Weighted cluster bounds for the Hubbard model with correlated hopping on the star lattice at n = 1

Spin-½ electrons move on an infinite two-dimensional lattice with sites A, B, C, D, E and F in each cell. Each cell's bonds, with the far end's cell offset in brackets, are of two types:
  α (in triangles): A–B, A–C, B–C, D–E, D–F, E–F, with t = 1, κ = 0.2
  β (between triangles): A–D, E–B(1,0), F–C(0,1), with t = 0.5, κ = 0.1
Each site has three bonds.

  H = Σ_bonds [−t T_ij + κ(X_ij + X_ji)] + Σ_sites U d_i,

with T_ij = Σ_σ (c†_iσ c_jσ + h.c.), n_i = n_i↑ + n_i↓, d_i = n_i↑ n_i↓ and X_ij = Σ_σ (c†_iσ c_jσ + h.c.) n_i,−σ. Here U = 5. There is n = 1 electron per site, and e is the ground-state energy per site. How well do clusters of 2 to 8 sites bound e from below?

Bounds are rounded outwards (lower ones down, upper ones up), and levels are rounded down unless marked “about”. Unless stated otherwise, gaps and percentages come from the printed numbers.

Single bonds. Sharing each site's terms equally among its bonds writes H − μ Σ n_i, with μ = 1, as a sum of two-site operators h.
  α, 6 per cell: h = −T_12 + 0.2(X_12 + X_21) + (5/3)(d_1 + d_2) − (1/3)(n_1 + n_2). Its covalent and even ionic singlets form [[−2/3, −1.6], [−1.6, 1]]. With N = 0 to 4 electrons the lowest levels are 0, −4/3, 1/6 − (1/30)√2929 ≥ −1.6374, 1/15 and 2.
  β, 3 per cell: h = −0.5 T_12 + 0.1(X_12 + X_21) + (5/3)(d_1 + d_2) − (1/3)(n_1 + n_2). Its covalent and even ionic singlets form [[−2/3, −0.8], [−0.8, 1]]. The levels are 0, −5/6, 1/6 − (1/30)√1201 ≥ −0.9886, 11/30 and 2.
A cell has ⟨Σ n_i⟩ = 6, so e ≥ [6 × (−1.6374) + 3 × (−0.9886) + 1 × 6]/6 = −1.1317.

Upper bounds come from trial states. Uncorrelated sites, filled at random so as to minimize just the on-site terms, have energy 0. A Hartree–Fock state (local spins up to 0.46, hardly any net spin) gives e ≤ −0.2123. Separate strips holding 8/9 of the bonds, in matrix-product states of bond dimension 50, give e ≤ −0.2597. A gap is the distance from a lower bound to −0.2597, relative to the energy 0.2597 gained over the uncorrelated sites.

Anderson's clusters. Averaging a ground state over the lattice's symmetries keeps its energy and gives equivalent terms equal means. All sites are equivalent. So if a cluster operator h has the same total coefficient, for each type of term, as one cell of H − μ Σ n_i, then 6e − 6μ = ⟨h⟩, which is at least the lowest level λ of h over all sectors of particle number and Sᶻ. Each bound has its own best μ, and a cluster's means refer to a mixture of the lowest states of h with the right density. The table gives the lower bound on e when each total is shared equally, and when the shares are optimized. Sites are named by position, so B10 is site B of cell (1,0).
row | sites | shape | bonds | largest sector | equal weights | optimized | gap | seconds
(a) | A00 B00 D00 | path | 1α 1β | 9 | −0.9926 | −0.8104 | 212% | <0.1
(b) | A00 B00 C00 D00 | triangle, one dangling site | 3α 1β | 36 | −0.4150 | −0.3287 | 27% | <0.1
(c) | A00 B00 C00 D00 E00 | triangle, two dangling sites | 4α 1β | 100 | −0.4226 | −0.3226 | 24% | 0.2
(d) | A00 D00 E00 F00 C01 | triangle, two dangling sites | 3α 2β | 100 | −0.4067 | −0.3079 | 19% | 0.2
(e) | A00 B00 C00 D00 E00 F00 | two triangles | 6α 1β | 400 | −0.3945 | −0.3032 | 17% | 0.3
(f) | A00 D00 E00 F00 C01 B10 | triangle, three dangling sites | 3α 3β | 400 | −0.4385 | −0.2963 | 14% | 0.2
(g) | A00 B00 C00 D00 E00 F00 C01 | two triangles, one dangling site | 6α 2β | 1225 | −0.3470 | −0.2901 | 12% | 2
(h) | A00 B00 C00 D00 E00 F00 B01 C01 | two triangles, two dangling sites | 7α 2β | 4900 | −0.3784 | −0.2901 | 12% | 14
(i) | A00 B00 C00 D00 E00 F00 C01 B10 | two triangles, two dangling sites | 6α 3β | 4900 | −0.3548 | −0.2840 | 9.4% | 6
With equal weights (c), (f), (h) and (i) each lose to some smaller cluster. Optimized, (b) with 4 sites beats every equal-weight row. At equal size, optimized (f) beats (e) despite having fewer bonds.

Number the sites as listed, from 1. Row (a) has bonds α 12, β 13. Its optimized weights, at μ = 3.13, round to
  h = −6 T_12 − 1.5 T_13 + 2.09 X_12 + 0.31 X_21 + 0.59 X_13 + 0.01 X_31 + 20.6 d_1 + 9.41 d_2 − 0.01 d_3 − 14.04 n_1 − 4.74 n_2.
With 0, 1, 2, … electrons the lowest levels are about 0.00, −17.09, −23.649, −23.642, −23.630, −16.95, −7.56. The proved minimum gives e ≥ [−23.6494 + 3.13 × 6]/6 ≥ −0.8116. A separate certificate, not shown, has less rounded coefficients, and its own minimum over all particle numbers gives −0.8104.

Row (d) has bonds α 23 24 34, β 12 45. Its optimized weights, at μ = 2.98, round to
  h = −4.34(T_23 + T_34)/2 − 1.66 T_24 − 1.5(T_12 + T_45)/2 + 1.07(X_23 + X_43)/2 − 0.64(X_24 + X_42)/2 + 1.97(X_32 + X_34)/2 + 0.44(X_12 + X_54)/2 + 0.16(X_21 + X_45)/2 + 0.74(d_1 + d_5)/2 + 24.3(d_2 + d_4)/2 + 4.96 d_3 − 0.33(n_1 + n_5)/2 − 12.93(n_2 + n_4)/2 − 4.62 n_3.
The levels are about 0.00, −9.95, −17.43, −19.25, −19.56, −19.727, −19.56, −19.11, −18.41, −13.77, −5.76. The proved minimum gives e ≥ [−19.7269 + 2.98 × 6]/6 ≥ −0.3079.

Row (e) has bonds α 12 13 23 45 46 56, β 14. Its optimized weights, at μ = 3.04, round to
  h = −4.19(T_12 + T_13 + T_45 + T_46)/4 − 1.81(T_23 + T_56)/2 − 1.5 T_14 − 0.06(X_12 + X_13 + X_45 + X_46)/4 + 0.77(X_21 + X_31 + X_54 + X_64)/4 + 1.69(X_23 + X_32 + X_56 + X_65)/4 + 0.6(X_14 + X_41)/2 + 21.57(d_1 + d_4)/2 + 8.43(d_2 + d_3 + d_5 + d_6)/4 − 10.88(n_1 + n_4)/2 − 7.36(n_2 + n_3 + n_5 + n_6)/4.
The levels are about 0.00, −7.41, −12.83, −16.01, −18.92, −19.57, −20.063, −19.84, −19.64, −18.99, −18.23, −12.97, −6.48. The proved minimum gives e ≥ [−20.0630 + 3.04 × 6]/6 ≥ −0.3039. A separate certificate with less rounded coefficients gives −0.3032.

Row (f) has bonds α 23 24 34, β 12 36 45. In its certificate, at μ = 3.18, h is the sum over rows of the coefficient times the average of the operators.
operators | equal share | mean at equal shares (uncertified) | optimized coefficient, rounded
d_i, total 30:
  d_1, d_5, d_6 | 1/2 | 0.03 | 0.93
  d_2, d_3, d_4 | 1/2 | 0.10 | 29.07
X_ij on β bonds, total 0.6:
  X_12, X_54, X_63 | 1/2 | 0.32 | 0.12
  X_21, X_36, X_45 | 1/2 | 0.21 | 0.48
n_i, total −19.08:
  n_1, n_5, n_6 | 1/2 | 1.02 | −0.15
  n_2, n_3, n_4 | 1/2 | 0.98 | −18.93
The terms that leave no choice add −6(T_23 + T_24 + T_34)/3 − 1.5(T_12 + T_36 + T_45)/3 + 2.4(X_23 + X_24 + X_32 + X_34 + X_42 + X_43)/6.
The levels are about 0.00, −10.33, −18.04, −20.50, −20.68, −20.78, −20.857, −20.63, −20.36, −19.83, −17.36, −12.76, −8.16. The proved minimum gives e ≥ [−20.8575 + 3.18 × 6]/6 ≥ −0.2963. Equal weights let ⟨X_12⟩ exceed ⟨X_21⟩ by 0.11, and the optimum brings both to about 0.31.

Reweighting (f) gains 0.1422, or 80% of its gap at equal weights. By the unrounded bounds of separate runs, reweighting only d_i gives 10% of that gain, only n_i gives 4% and only X_ij gives 2%. Reweighting all but d_i gives 5%, all but n_i gives 33% and all but X_ij gives over 99%.

The gap 0.0366 of (f) splits among the terms of H by the difference of their uncertified means:
term | coefficient per site | mean in the bound | in the best trial state | part of the gap
T_ij on α bonds | −1 | 0.58621 | 0.54293 | 0.0433
T_ij on β bonds | −0.25 | 0.62985 | 0.28921 | 0.0852
d_i | 5 | 0.05863 | 0.04525 | −0.0669
X_ij on α bonds | 0.4 | 0.30749 | 0.28605 | −0.0086
X_ij on β bonds | 0.1 | 0.31274 | 0.14832 | −0.0164

Result: −0.2840 ≤ e ≤ −0.2597, a gap of 9.4%. The lower bound comes from row (i), by a separate certificate that is not shown. The best mean-field energy found, −0.2123, is too high by 0.0474 to 0.0717.